Consistent marginals for the spin-1 Heisenberg ladder with second-neighbour leg bonds

Each cell n ∈ ℤ has spins aₙ and bₙ of length 1 (ħ = 1), and

H = Σₙ [aₙ·aₙ₊₁ + bₙ·bₙ₊₁ + aₙ·bₙ + aₙ·aₙ₊₂ + bₙ·bₙ₊₂].

Bound the ground-state energy per cell, e, by requiring a cluster's density matrix to look translation invariant.

Gaps and percentages come from the printed, rounded numbers, unless stated otherwise.

On the consecutive sites a₁, b₁, a₂, b₂, a₃, b₃ (written a₁…b₃), sharing each term equally among its copies gives

K = (1/2) (a₁·a₂ + a₂·a₃ + b₁·b₂ + b₂·b₃) + (1/3) (a₁·b₁ + a₂·b₂ + a₃·b₃) + a₁·a₃ + b₁·b₃,

whose translates add up to H. The lowest sectors of K begin at −5.110 for total spin 0 (15 multiplets), −4.740 for 1 (36) and −4.010 for 2 (40). So e ≥ −5.110 (bounds are verified and rounded outwards). Averaged over translations, the true state has the same reduced density matrix (marginal) on a₁…b₂ and a₂…b₃, and minimizing ⟨K⟩ under that condition raises the bound to −4.810. To see what matters, each row below requires one more operator to have the same mean on all its copies in the cluster. Each was picked for its gain and simplicity, from up to 13 tried at that step.

operator | copies' means in the previous optimal density matrix | e ≥ | part of the full gain so far | lost if only this row is dropped (from unrounded values)
aₙ·bₙ | −1.09, −1.88, −1.09 | −4.859 | 84% | 3%
(aₙ·bₙ)² | 2.28, 2.96, 2.28 | −4.849 | 87% | 0.4%
{aₙ·aₙ₊₁, aₙ₊₁·bₙ} (anticommutator) | −1.32, −1.41 | −4.848 | 87% | 3%
{aₙ₊₁·bₙ, bₙ·bₙ₊₁} (anticommutator) | −1.43, −1.31 | −4.847 | 88% | 3%
{aₙ·bₙ, bₙ·bₙ₊₁} (anticommutator) | 0.31, 0.58 | −4.846 | 88% | 5%
{bₙ·bₙ₊₁, bₙ₊₁·aₙ₊₁} (anticommutator) | 0.70, 0.34 | −4.834 | 92% | 3%
{bₙ·aₙ₊₁, aₙ₊₁·bₙ₊₁} (anticommutator) | −0.67, −0.53 | −4.832 | 93% | 0.6%

The multipliers of these conditions add terms that cancel between translates. Rounded, they give the certificate

K′ = 0.5 a₁·a₂ + 0.5 a₂·a₃ + 0.5 b₁·b₂ + 0.5 b₂·b₃ + 0.435 a₁·b₁ + 0.12 a₂·b₂ + 0.445 a₃·b₃ + a₁·a₃ + b₁·b₃ + 0.05 (a₁·b₁)² − 0.015 (a₂·b₂)² − 0.035 (a₃·b₃)² + 0.06 {a₁·a₂, a₂·b₁} − 0.06 {a₂·a₃, a₃·b₂} − 0.06 {a₂·b₁, b₁·b₂} + 0.06 {a₃·b₂, b₂·b₃} − 0.075 {a₁·b₁, b₁·b₂} + 0.075 {a₂·b₂, b₂·b₃} + 0.06 {b₁·b₂, b₂·a₂} − 0.06 {b₂·b₃, b₃·a₃} − 0.025 {b₁·a₂, a₂·b₂} + 0.025 {b₂·a₃, a₃·b₃}.

The lowest sectors of K′ begin at −4.831 for total spin 0, −4.837 for 1 and −4.8444 for 2. So e ≥ −4.845. The last row's −4.832 uses the multipliers before rounding, and the full −4.810 uses all the conditions, in separate certificates.

Matrix-product states of bond dimension χ give e ≤ −3.323 (χ = 2), −3.586 (χ = 4), −3.765 (χ = 8), −3.859 (χ = 16) and −3.907 (χ = 32). The best product state found has −3.250, so the correlation energy is about 0.657. The table's three lower bounds impose no condition, equal means for the terms of H, and equal marginals. The gap from the third to −3.907 is given relative to the correlation energy.

best cluster tried of each length | states | no condition | terms of H | marginals | gap | time
a₁…b₃ | 729 | −5.110 | −4.859 | −4.810 | 137% | 0.6 s
a₁…a₄ | 2187 | −4.934 | −4.794 | −4.665 | 115% | 0.9 s
a₁…b₄ | 6561 | −5.125 | −4.774 | −4.658 | 114% | 7 s

Hence −4.658 ≤ e ≤ −3.907. The lower bound comes from the marginals on a₁…b₄, by a separate certificate that is not printed. On a₁…b₄, operators outside H close 13% of the gap left at −4.774.

uncertified mean (a selection) | optimum on 6 spins | on 8 | trial state
aₙ·aₙ₊₁ | −0.330 | −0.014 | −0.242
bₙ·bₙ₊₁ | −0.330 | −0.014 | −0.242
aₙ·bₙ | −1.253 | −1.167 | −1.351
aₙ·aₙ₊₂ | −1.448 | −1.731 | −1.036
bₙ·bₙ₊₂ | −1.448 | −1.731 | −1.036
(aₙ·bₙ)² | 2.368 | 2.170 | 2.456
{aₙ·aₙ₊₁, aₙ₊₁·bₙ} | −1.301 | −1.568 | −1.837
{aₙ₊₁·bₙ, bₙ·bₙ₊₁} | −1.301 | −1.568 | −1.837

The optimum has entropy 1.91 bits on a₁…b₃ but 4.08 on a₁…b₂, a drop that no translation-invariant state can have. On a₁…b₄ the drop is 2.4 bits.